Boundary terms in a cluster bound for the Kondo lattice model on a two-dimensional net with 12-rings and three sites per cell at n = 1

Spin-½ electrons move on an infinite two-dimensional lattice with sites A, B and C in each cell. Each site i also has a localized spin ½, labelled i′. Each cell's bonds, with the far end's cell offset in brackets, are of two types:
  α: A–B, A–C
  β: B–B(0,1), C–C(1,1)
Coordination numbers are 2 for A, and 3 for B and C.

  H = −Σ_bonds t T_ij + Σ_sites J_K S_i·S_i′,

with T_ij = Σ_σ (c†_iσ c_jσ + h.c.) and S_i the spin at i. Here t = 1 and J_K = 0.5. There is n = 1 electron per site, and e is the ground-state energy per site.

Take the cluster A00 B00 C00 B01, with sites numbered 1 to 4 in that order. Sites are named by position, so B10 is site B of cell (1,0). Which equalities between the means of equivalent operators raise its lower bound on e most, starting from equal weights?

Bounds are rounded outwards (lower ones down, upper ones up). Gaps and percentages come from the printed numbers.

Averaging a ground state over the lattice's symmetries keeps its energy and gives equivalent terms equal means. The equivalent sites are B ~ C. So if a cluster operator h has the same total coefficient, for each type of term, as one cell of H, then 3e = ⟨h⟩, which is at least the lowest level λ of h over all sectors of particle number and Sᶻ. Particle–hole symmetry makes a chemical potential unnecessary. A cluster's means refer to the lowest state of h, or to a mixture if there are several. The cluster has the bonds α 12 13, β 24. Equal weights give
  h = −(T_12 + T_13) − 2 T_24 + 0.5 S_1·S_1′ + (1/3)(S_2·S_2′ + S_3·S_3′ + S_4·S_4′),
and e ≥ −2.1245. The largest sector has 346 states. Some of the means that should agree are (uncertified)
  S_2·S_2′ −0.032, S_3·S_3′ −0.107, S_4·S_4′ −0.037;
  T_12 0.628, T_13 1.853.

Upper bounds come from trial states. Uncorrelated sites, filled at random so as to minimize just the on-site terms, have energy −0.375. A Fermi sea among frozen local spins (hardly any net spin) gives e ≤ −1.4422. Separate strips holding 5/6 of the bonds, in matrix-product states of bond dimension 50, give e ≤ −1.3239. A gap is the distance from a lower bound to −1.4422, relative to the energy −0.375 + 1.4422 = 1.0672 gained over the uncorrelated sites.

If operators F and G are equivalent in the lattice, a multiple of F − G may be added to h, and the best one forces ⟨F⟩ = ⟨G⟩. We write q_i = n_i − 1 and Y_ij = Σ_σ (c†_iσ c_jσ + h.c.)(n_i,−σ − n_j,−σ)². For the five types of operator whose means disagree most, among simple ones on up to three orbitals, imposing just the most violated relation gives
  Y_13 − Y_12, with mean 1.415: e ≥ −1.9486;
  T_13 − T_12, with mean 1.225: e ≥ −1.9629;
  S_1′·S_2′ − S_1′·S_3′, with mean 0.649: e ≥ −2.1226;
  q_2² T_13 − q_3² T_12, with mean 0.621: e ≥ −2.0390;
  q_1 q_2 − q_1 q_3, with mean 0.382: e ≥ −2.0118.
Each step below makes such trials and keeps the best, reoptimizing all coefficients. An arrow is a translation, and ~ another symmetry.
step | F | G | their sites | ⟨F⟩, ⟨G⟩ before | both after | lower bound | its rise as a share of the starting gap
1 | Y_13 | Y_12 | A00 C00 ~ A00 B00 | 1.761, 0.346 | 0.694 | −1.9486 | 26%
2 | S_2·S_2′ | S_3·S_3′ | B00 ~ C00 | −0.029, −0.255 | −0.047 | −1.9370 | 1.7%
3 | T_13 | T_12 | A00 C00 ~ A00 B00 | 1.225, 0.986 | 1.238 | −1.9152 | 3.2%
4 | S_2·S_3′ | S_2′·S_3 | B00 C00 ~ B00 C00 | −0.004, −0.126 | −0.013 | −1.9139 | 0.2%
5 | S_2·S_2′ | S_4·S_4′ | B00 → B01 | −0.036, −0.095 | −0.043 | −1.9112 | 0.4%
6 | S_1′·S_3 | S_1′·S_2 | A00 C00 ~ A00 B00 | 0.048, 0.016 | 0.022 | −1.9106 | 0.1%
7 | q_2² | q_4² | B00 → B01 | 0.495, 0.483 | 0.492 | −1.9103 | 0.04%
8 | S_1·S_2′ | S_1·S_3′ | A00 B00 ~ A00 C00 | 0.039, 0.027 | 0.034 | −1.9103 | 0%

Steps 1, 4, 6, 7 and 8 bring in operators that h did not contain. Rounded to three decimals, the final certificate adds to h
  0.055(Y_13 − Y_12) + 0.35(S_2·S_2′ − S_3·S_3′) + 0.734(T_13 − T_12) + 0.03(S_2·S_3′ − S_2′·S_3) + 0.247(S_2·S_2′ − S_4·S_4′) + 0.108(S_1′·S_3 − S_1′·S_2) + 0.105(q_2² − q_4²) + 0.04(S_1·S_2′ − S_1·S_3′).
With 0, 1, 2, … electrons the lowest levels are about 0.00, −3.07, −5.41, −5.731, −5.731, −5.731, −5.41, −3.07, 0.00. The proved minimum gives e ≥ −5.7312/3 = −1.9104. A separate certificate, not shown, has less rounded coefficients, and its own minimum over all particle numbers gives −1.9103.

Optimizing the weights of H's terms imposes 3 relations and gives −1.9186. Whole families (on any orbitals, primed or not), with P_ij = c†_i↑ c†_i↓ c_j↓ c_j↑ + h.c., X_ij = Σ_σ (c†_iσ c_jσ + h.c.)(n_i,−σ − ½) and S_ij = ½ c†_i σ c_j + h.c. (σ being the Pauli matrices), add to that:
family | more relations | lower bound | share of that gap closed
+ q_k² S_i·S_j | 17 | −1.9101 | 1.8%
+ S_i·S_j | 6 | −1.9104 | 1.7%
+ Y_ij | 1 | −1.9124 | 1.3%
+ q_i² | 2 | −1.9152 | 0.7%
+ q_k² T_ij | 1 | −1.9157 | 0.6%
+ q_i² q_j² | 1 | −1.9182 | 0.1%
+ the families on up to two orbitals together | 13 | −1.9101 | 1.8%
+ the families on up to three orbitals together | 32 | −1.9099 | 1.8%
The single families' largest mismatches at the optimized weights are q_3² S_1′·S_3′ −0.029 against q_2² S_1′·S_2′ −0.239; S_1′·S_3′ −0.065 against S_1′·S_2′ −0.479; Y_13 1.007 against Y_12 0.874; q_2² 0.496 against q_3² 0.344; q_2² T_13 0.614 against q_3² T_12 0.432; q_1² q_2² 0.253 against q_1² q_3² 0.234.
The families q_i q_j, P_ij, S_k·S_ij and X_ij, with four relations in all, gain next to nothing alone and have no row. The last row took 0.8 s from a warm start, and the eight chosen relations reach 99.8% of its gain over their starting point.

The gap 0.4677 of the best bound splits among the terms of H by the difference of their uncertified means:
term | coefficient per site | mean in the bound | in the best trial state | part of the gap
S_i·S_i′ on A | 1/6 | −0.199 | −0.055 | 0.024
S_i·S_i′ on B and C | 1/3 | −0.042 | −0.039 | 0.001
T_ij on α bonds | −2/3 | 1.233 | 1.188 | 0.030
T_ij on β bonds | −2/3 | 1.561 | 0.942 | 0.413

Result: −1.9099 ≤ e ≤ −1.4422, a gap of 44%. The lower bound comes from adding the families on up to three orbitals together, by a separate certificate that is not shown.